Ground state of 5 particles with the Coulomb repulsion 1/r on an open cylinder

5 identical classical particles lie on the cylinder ρ = 1, 0 ≤ z ≤ 4 (ρ is the distance from the z axis). Each of the 10 pairs adds v = 1/r, with r the straight-line distance. Enclose the lowest energy E₀ over all configurations.

Bounds are rounded outwards (lower ones down, upper ones up). Gaps come from the printed bounds.

The tangent in r² at r = 3.54 gives v ≥ 0.42372 − 0.011271r² (rounded outwards). All points lie in a ball of squared radius 5, so Σ_pairs r² ≤ 125, and E₀ ≥ 2.828. A regular 5-gon at ρ = 1 has the distances 1.176, 1.902. Unrounded, they give v = 0.851, 0.526, so E₀ ≤ 6.89.

The best of 600 numerical descents (point group C2v), with its particles grouped by place on the meridian, and with distances and energies from the unrounded positions:
particles | ρ | z | azimuths φ (°) | nearest r | Σv within
2 | 1 | 0 | 0 204 | 1.955 | 0.512
1 | 1 | 2 | 102 | 2.534 | 0
2 | 1 | 4 | 0 204 | 1.955 | 0.512
Pairs between rows add 0.789 (1 with 2), 0.949 (1 with 3), 0.789 (2 with 3). The total, verified and rounded up, gives E₀ ≤ 3.551.

Let K(x, x′) = Σ_m K_m(s, s′) cos m(φ − φ′), s being the place on the meridian. If each K_m is a positive semidefinite form in a few functions of s, then Σ_ij K, with i = j included, is a sum of squares. Subtracting it and sharing the one-body terms among the pairs gives E₀ ≥ 10 min [v − 2K(x, x′) + W(x) + W(x′)] with W = −K(x, x)/4. With functions adapted to the trial configuration above, a semidefinite program picks K at sampled positions, and the minimum is then bounded rigorously on small cells that cover all positions. Its dual, the relaxed optimum, is a pair distribution that no configuration need have. The table gives its (uncertified) particle count and mean z in zones cut midway between the rows above, omitting zones with under 0.01 and merging neighbours whose means nearly coincide. Gaps are relative to 5a|v′(a)| = 2.56, with a = 1.95 the median nearest distance.
functions for m = 0, 1, … | relaxed optimum | lower bound | gap | seconds
3 1 | 2.5 at ≈0, 2.5 at 4 | 3.364 | 7.3% | 6.3
4 2 | 2.28 at ≈0, 0.43 at 2, 2.29 at 4 | 3.483 | 2.7% | 5.2
5 4 2 | 2.5 at ≈0, 2.5 at 4 | 3.529 | 0.86% | 5.7
7 5 5 3 | 2.5 at ≈0, 2.5 at 4 | 3.529 | 0.86% | 6.3
9 8 7 6 5 3 | 2.5 at ≈0, 2.5 at 4 | 3.532 | 0.74% | 5.7

Of the best kernel's gap of 0.019 (with shares from unrounded values), 38% is the trial's Σ_ij K, led by m = 4 (26%), m = 2 (7%) and m = 1 (4%). Passing from sampled positions to whole cells loses 1%, and the rest is pairs above the minimum.

The number n of particles with 1 < z < 3 is 1 in the trial and under 0.02 in the best kernel's relaxed optimum. Once n is fixed, pairs with two, one or no particles there can have separate minima. For n = 1 a new kernel gives 4 × 0.368674 + 6 × 0.345986 ≥ 3.550. One more kernel is made for n = 0 and one for n = 2 to 5 together (20 s in all), and each n takes the best bound from any kernel, the earlier ones included:
n | E, at least
0 | 3.532
1 | 3.550
2 | 3.680
3 | 3.839
4 to 5 | 3.976
Bounds above 3.551 rule out all but n = 0 and 1 for a ground state. In all, 3.532 ≤ E₀ ≤ 3.551, a gap of 0.74% against the tangent's 28%.